IMS localization for a quartic double well

A particle on the line has H = −d²/dx² + V with V = x⁴ − x³/2 − 8x² (ħ²/2m = 1). E₀ is its lowest energy. Bound E₀ from below by treating each well separately.

Bounds are rounded outwards (lower ones down, upper ones up), and the cost α′² is rounded up. Gaps and percentages come from the rounded numbers as printed.

Let J₊ = sin α and J₋ = cos α, where α rises linearly from 0 to π/2 across |x| < L. Then H = ΣJ(H − α′²)J. On each piece, −d²/dx² ≥ W′ − W² can use its own W; put U = V + W′ − W². With L = 1, the cost inside is α′² = π²/16 < 5/8.

Right piece. W = x² − 5x/16 − 31/8 gives U = x³/8 − 89x²/256 − 27x/64 − 981/64. For x = 1 + t with t ≥ 0, U = t³/8 + 7t²/256 − 95t/128 − 4089/256, and
  U + 133/8 = t³/8 + 7t²/256 − 95t/128 + 167/256 = (t − 3/2)²(t/8 + 5/184) + (2209/5888)(t − 59/47)² ≥ 0
For |x| ≤ 1,
  U + 4089/256 = x³/8 − 89x²/256 − 27x/64 + 165/256 = (1 − x)[(x + 1)(89/256 − x/8) + 19/64] ≥ 0
The piece's bound is min(−133/8, −4089/256 − 5/8) = −133/8.

Left piece. W = −x² − x + 2 gives U = −5x³/2 − 5x² + 2x − 5. For x = −1 − t with t ≥ 0, U = 5t³/2 + 5t²/2 − 9t/2 − 19/2, and
  U + 65/6 = 5t³/2 + 5t²/2 − 9t/2 + 4/3 = (5/2)t(t − 1/2)² + 5(t − 41/80)² + 77/3840 ≥ 0
For |x| ≤ 1,
  U + 21/2 = −5x³/2 − 5x² + 2x + 11/2 = (1 − x)[(x + 1)(5x/2 + 5) + 1/2] ≥ 0
The piece's bound is min(−65/6, −21/2 − 5/8) = −89/8. Hence E₀ ≥ −133/8 = −16.625.

Upper bound. The mean energy of any trial state is at least E₀. Take ψ = φ = e^(−2(x − 17/8)²), so that ψ′/φ = 17/2 − 4x. Averaging over the normalized φ², x is Gaussian with mean 17/8 and variance 1/8, so ⟨x⟩ = 17/8, ⟨x²⟩ = 297/64, ⟨x³⟩ = 5321/512 and ⟨x⁴⟩ = 97585/4096. Then
  kinetic = ⟨16x² − 68x + 289/4⟩ = 297/4 − 289/2 + 289/4 = 2
  potential = ⟨x⁴ − x³/2 − 8x²⟩ = 97585/4096 − 5321/1024 − 297/8 = −75763/4096
and E₀ ≤ 2 − 75763/4096 = −67571/4096 < −16.496.

So −16.625 ≤ E₀ ≤ −16.496, a gap of 3.2% of the zero-point energy (4.08). Numerically (uncertified) E₀ ≈ −16.5339. On the same scale the lower bound misses it by 2.2%, and the upper by 0.93%. One quadratic W for the whole line would reach about −16.534 (uncertified), so localizing gains nothing here.